Smearing bounds for a quantum plasma of three species

Point charges Z fill space on a rigid background of charge density −3/(4πr_s³), with Coulomb forces, in Hartree units. We bound the ground-state energy per particle, ε, at r_s = 0.02, 0.1, 1.5 and 6.

Species | Fixed share | Z | Mass | Statistics
A | 0.4 | 1 | 1 | Bose
B | 0.4 | 3 | 2 | Bose
C | 0.2 | 5 | 8 | Bose

Bounds are rounded outwards (lower ones down, upper ones up), and each species' trial energy is rounded up. Gaps come from the printed numbers.

Following Lieb and Narnhofer, smear each charge over a radius R, with a share Q(y) of it within yR. By Newton's theorem that lowers the repulsion, and with the self-energies Z²α/R added the electrostatic energy is positive. Here α = (1 + ∫₀¹Q²/y² dy)/2. The background costs ZβR²/(2r_s³) more, with β = ∫₀¹y² dQ. The best R = r_s∛(Zα/β) bounds the potential energy by −cZ^(5/3)/r_s, where c = (3/2)∛(α²β).

(a) The density ∝ (1 + 4y²)(1 − y³) has Q = (5/7)y³ + (12/7)y⁵ − (5/14)y⁶ − (15/14)y⁸, so Q²/y² = (25/49)y⁴ + (120/49)y⁶ − (25/49)y⁷ + (144/49)y⁸ − (135/49)y⁹ + (25/196)y¹⁰ − (180/49)y¹¹ + (75/98)y¹² + (225/196)y¹⁴. Then 2α = 1 + 5/49 + 120/343 − 25/392 + 16/49 − 27/98 + 25/2156 − 15/49 + 75/1274 + 15/196 = 502267/392392, and β = 3/7 + 60/49 − 15/56 − 6/7 = 207/392. So ∛(α/β) = 1.066 and c ≤ 0.9005.

(b) The density ∝ (1 + 5y³)(1 − y)/y² has Q = (4/3)y − (2/3)y² + (5/3)y⁴ − (4/3)y⁵, so Q²/y² = 16/9 − (16/9)y + (4/9)y² + (40/9)y³ − (52/9)y⁴ + (16/9)y⁵ + (25/9)y⁶ − (40/9)y⁷ + (16/9)y⁸. Then 2α = 1 + 16/9 − 8/9 + 4/27 + 10/9 − 52/45 + 8/27 + 25/63 − 5/9 + 16/81 = 6599/2835, and β = 4/9 − 1/3 + 10/9 − 20/21 = 17/63. So ∛(α/β) = 1.628 and c ≤ 1.0725.

(c) The density ∝ (1 + y)(1 − y³)/y has Q = (15/14)y² + (5/7)y³ − (3/7)y⁵ − (5/14)y⁶, so Q²/y² = (225/196)y² + (75/49)y³ + (25/49)y⁴ − (45/49)y⁵ − (135/98)y⁶ − (25/49)y⁷ + (9/49)y⁸ + (15/49)y⁹ + (25/196)y¹⁰. Then 2α = 1 + 75/196 + 75/196 + 5/49 − 15/98 − 135/686 − 25/392 + 1/49 + 3/98 + 25/2156 = 45769/30184, and β = 15/28 + 3/7 − 15/49 − 15/56 = 153/392. So ∛(α/β) = 1.248 and c ≤ 0.9115.

The uniform ball has α = β = 3/5 and c = 9/10, the best of these. Here ⟨Z^(5/3)⟩ = 0.4 + 0.4 × 6.2403 + 0.2 × 14.620 = 5.8201, which one radius for all would raise to ∛(⟨Z²⟩²⟨Z⟩) = ∛(9² × 2.6) = 5.9496. The kinetic energy is dropped. From above, bosons take a Bogoliubov state or a bcc crystal of Gaussians. The species are either mixed but independent, or apart in neutral domains, and the table has each one's energy per particle.

r_s | 0.02 | 0.1 | 1.5 | 6
ε ≥, uniform balls of one radius | −267.8 | −53.55 | −3.570 | −0.8925
ε ≥, (a) | −262.1 | −52.42 | −3.495 | −0.8736
ε ≥, (b) | −312.2 | −62.43 | −4.162 | −1.0404
ε ≥, (c) | −265.3 | −53.06 | −3.537 | −0.8842
ε ≥, uniform balls with R ∝ ∛Z | −262.0 | −52.39 | −3.493 | −0.8731
A mixed | −4.4 (Bogoliubov) | −1.22 (Bogoliubov) | −0.115 (Bogoliubov) | −0.0402 (crystal)
B mixed | −67.5 (Bogoliubov) | −15.75 (Bogoliubov) | −2.198 (crystal) | −0.6351 (crystal)
C mixed | −219.0 (crystal) | −71.97 (crystal) | −5.950 (crystal) | −1.5367 (crystal)
ε ≤, mixed | −72.5 | −21.18 | −2.115 | −0.5774
A apart | −7.0 (Bogoliubov) | −2.03 (Bogoliubov) | −0.204 (Bogoliubov) | −0.0561 (Bogoliubov)
B apart | −84.3 (Bogoliubov) | −20.04 (Bogoliubov) | −2.726 (crystal) | −0.8063 (crystal)
C apart | −247.8 (Bogoliubov) | −93.48 (crystal) | −8.086 (crystal) | −2.1023 (crystal)
ε ≤, apart | −86.0 | −27.52 | −2.789 | −0.7654
best gap/(0.9⟨Z^(5/3)⟩/r_s) | 67% | 47% | 20% | 12%